Frustration among ten commuting Pauli strings on four qubits

Each site has a spin ½ with Pauli matrices X, Y, Z, and a string is a product of these. Using the relations among its commuting terms, find the lowest eigenvalue E₀ of
  (a) H = −X₁Y₃ − Z₂Z₄ − Z₁Z₂Z₃ − Y₁Z₂X₃ − X₁X₂X₄ + Y₁X₃Z₄ − Z₁Z₃Z₄ + X₂Y₃X₄ − Y₂Y₃Y₄ + Y₁Y₂Z₃X₄
  (b) H = −2X₁Z₃ − 2X₂X₄ − Y₁X₂Y₃ + X₁Z₂Z₄ − X₁Y₂Y₄ − 2Y₁Y₃X₄ − 3Z₁X₃X₄ − 2Z₂Z₃Z₄ + 3Y₁Z₂X₃Y₄ + X₁X₂Z₃X₄
  (c) H = −2X₁Y₃ + 2Z₂Y₄ + Z₁Z₂Z₃ − 2X₁Y₂X₄ − 3Y₁X₃Y₄ + 2X₂Y₃Z₄ − 3Y₂Y₃X₄ − 2Y₁Y₂Z₃Z₄ − 2Z₁X₂X₃X₄ − 3X₁Z₂Y₃Y₄
  (d) H = 2X₁Y₃ − Y₂X₄ − 2Z₁Y₂Z₃ + X₁X₂Y₄ + Z₁Z₃X₄ − Y₁X₃X₄ − 2Z₂Y₃Z₄ + Y₁X₂Z₃Z₄ − X₁Y₂Y₃X₄ − 2Z₁Z₂X₃Y₄

(a) Give each string the sign that H favours: g₁ = X₁Y₃, g₂ = Z₂Z₄, g₃ = Z₁Z₂Z₃, g₄ = Y₁Z₂X₃, g₅ = X₁X₂X₄, g₆ = −Y₁X₃Z₄, g₇ = Z₁Z₃Z₄, g₈ = −X₂Y₃X₄, g₉ = Y₂Y₃Y₄, g₁₀ = −Y₁Y₂Z₃X₄. With the projectors uₖ = (1 − gₖ)/2,
  H = −10 + 2u₁ + 2u₂ + 2u₃ + 2u₄ + 2u₅ + 2u₆ + 2u₇ + 2u₈ + 2u₉ + 2u₁₀.

Where a product is −1, at least one factor is −1. Among the frustrated products are
  g₁g₆g₇ = (−Z₁Z₃Z₄)(Z₁Z₃Z₄) = −1, so u₁ + u₆ + u₇ ≥ 1
  g₄g₈g₁₀ = (Y₁Y₂Z₃X₄)(−Y₁Y₂Z₃X₄) = −1, so u₄ + u₈ + u₁₀ ≥ 1
With weights 2 and 2 they add up to 2u₁ + 2u₄ + 2u₆ + 2u₇ + 2u₈ + 2u₁₀ ≥ 4. No coefficient exceeds H's, so E₀ ≥ −10 + 4 = −6.

The strings g₁, g₂, g₃ and g₅ are independent, so some state has g₁ = −1, g₂ = g₃ = g₅ = 1. In it
  g₄ = g₁g₃ = −1
  g₆ = −g₁g₂g₃ = 1
  g₇ = g₂g₃ = 1
  g₈ = −g₁g₅ = 1
  g₉ = −g₁g₂g₅ = 1
  g₁₀ = g₃g₅ = 1
It pays for g₁ and g₄, and has energy −10 + 2 + 2 = −6. The bounds meet, so E₀ = −6.

(b) Let g₁ = X₁Z₃, g₂ = X₂X₄, g₃ = Y₁X₂Y₃, g₄ = −X₁Z₂Z₄, g₅ = X₁Y₂Y₄, g₆ = Y₁Y₃X₄, g₇ = Z₁X₃X₄, g₈ = Z₂Z₃Z₄, g₉ = −Y₁Z₂X₃Y₄, g₁₀ = −X₁X₂Z₃X₄. Then
  H = −18 + 4u₁ + 4u₂ + 2u₃ + 2u₄ + 2u₅ + 4u₆ + 6u₇ + 4u₈ + 6u₉ + 2u₁₀.

Among the frustrated products are
  g₁g₂g₁₀ = (X₁X₂Z₃X₄)(−X₁X₂Z₃X₄) = −1, so u₁ + u₂ + u₁₀ ≥ 1
  g₆g₈g₉ = (Y₁Z₂X₃Y₄)(−Y₁Z₂X₃Y₄) = −1, so u₆ + u₈ + u₉ ≥ 1
With weights 2 and 4 they add up to 2u₁ + 2u₂ + 4u₆ + 4u₈ + 4u₉ + 2u₁₀ ≥ 6, so E₀ ≥ −18 + 6 = −12.

The strings g₁, g₂, g₃ and g₄ are independent, so some state has g₁ = g₂ = g₃ = g₄ = 1. In it
  g₅ = g₂g₄ = 1
  g₆ = g₂g₃ = 1
  g₇ = g₁g₂g₃ = 1
  g₈ = −g₁g₄ = −1
  g₉ = g₁g₂g₃g₄ = 1
  g₁₀ = −g₁g₂ = −1
It pays for g₈ and g₁₀, and has energy −18 + 4 + 2 = −12. The bounds meet, so E₀ = −12.

(c) Let g₁ = X₁Y₃, g₂ = −Z₂Y₄, g₃ = −Z₁Z₂Z₃, g₄ = X₁Y₂X₄, g₅ = Y₁X₃Y₄, g₆ = −X₂Y₃Z₄, g₇ = Y₂Y₃X₄, g₈ = Y₁Y₂Z₃Z₄, g₉ = Z₁X₂X₃X₄, g₁₀ = X₁Z₂Y₃Y₄. Then
  H = −22 + 4u₁ + 4u₂ + 2u₃ + 4u₄ + 6u₅ + 4u₆ + 6u₇ + 4u₈ + 4u₉ + 6u₁₀.

Among the frustrated products are
  g₂g₆g₇ = (−Y₂Y₃X₄)(Y₂Y₃X₄) = −1, so u₂ + u₆ + u₇ ≥ 1
  g₃g₅g₁₀ = (−X₁Z₂Y₃Y₄)(X₁Z₂Y₃Y₄) = −1, so u₃ + u₅ + u₁₀ ≥ 1
  g₈g₉g₁₀ = (−X₁Z₂Y₃Y₄)(X₁Z₂Y₃Y₄) = −1, so u₈ + u₉ + u₁₀ ≥ 1
With weights 4, 2 and 4 they add up to 4u₂ + 2u₃ + 2u₅ + 4u₆ + 4u₇ + 4u₈ + 4u₉ + 6u₁₀ ≥ 10, so E₀ ≥ −22 + 10 = −12.

The strings g₁, g₂, g₃ and g₄ are independent, so some state has g₁ = g₂ = g₃ = g₄ = 1. In it
  g₅ = g₁g₂g₃ = 1
  g₆ = −g₁g₂g₄ = −1
  g₇ = g₁g₄ = 1
  g₈ = g₂g₃g₄ = 1
  g₉ = g₁g₃g₄ = 1
  g₁₀ = −g₁g₂ = −1
It pays for g₆ and g₁₀, and has energy −22 + 4 + 6 = −12. The bounds meet, so E₀ = −12.

(d) Let g₁ = −X₁Y₃, g₂ = Y₂X₄, g₃ = Z₁Y₂Z₃, g₄ = −X₁X₂Y₄, g₅ = −Z₁Z₃X₄, g₆ = Y₁X₃X₄, g₇ = Z₂Y₃Z₄, g₈ = −Y₁X₂Z₃Z₄, g₉ = X₁Y₂Y₃X₄, g₁₀ = Z₁Z₂X₃Y₄. Then
  H = −14 + 4u₁ + 2u₂ + 4u₃ + 2u₄ + 2u₅ + 2u₆ + 4u₇ + 2u₈ + 2u₉ + 4u₁₀.

Among the frustrated products are
  g₂g₃g₅ = (Z₁Z₃X₄)(−Z₁Z₃X₄) = −1, so u₂ + u₃ + u₅ ≥ 1
  g₄g₇g₉ = (−X₁Y₂Y₃X₄)(X₁Y₂Y₃X₄) = −1, so u₄ + u₇ + u₉ ≥ 1
  g₁g₃g₇g₈ = (−Y₁Y₂X₃)(Z₂Y₃Z₄)(−Y₁X₂Z₃Z₄) = (Y₁X₂Z₃Z₄)(−Y₁X₂Z₃Z₄) = −1, so u₁ + u₃ + u₇ + u₈ ≥ 1
With weights 2, 2 and 2 they add up to 2u₁ + 2u₂ + 4u₃ + 2u₄ + 2u₅ + 4u₇ + 2u₈ + 2u₉ ≥ 6, so E₀ ≥ −14 + 6 = −8.

The strings g₁, g₂, g₃ and g₄ are independent, so some state has g₁ = g₂ = g₄ = 1, g₃ = −1. In it
  g₅ = −g₂g₃ = 1
  g₆ = −g₁g₂g₃ = 1
  g₇ = g₁g₂g₄ = 1
  g₈ = −g₂g₃g₄ = 1
  g₉ = −g₁g₂ = −1
  g₁₀ = −g₁g₃g₄ = 1
It pays for g₃ and g₉, and has energy −14 + 4 + 2 = −8. The bounds meet, so E₀ = −8.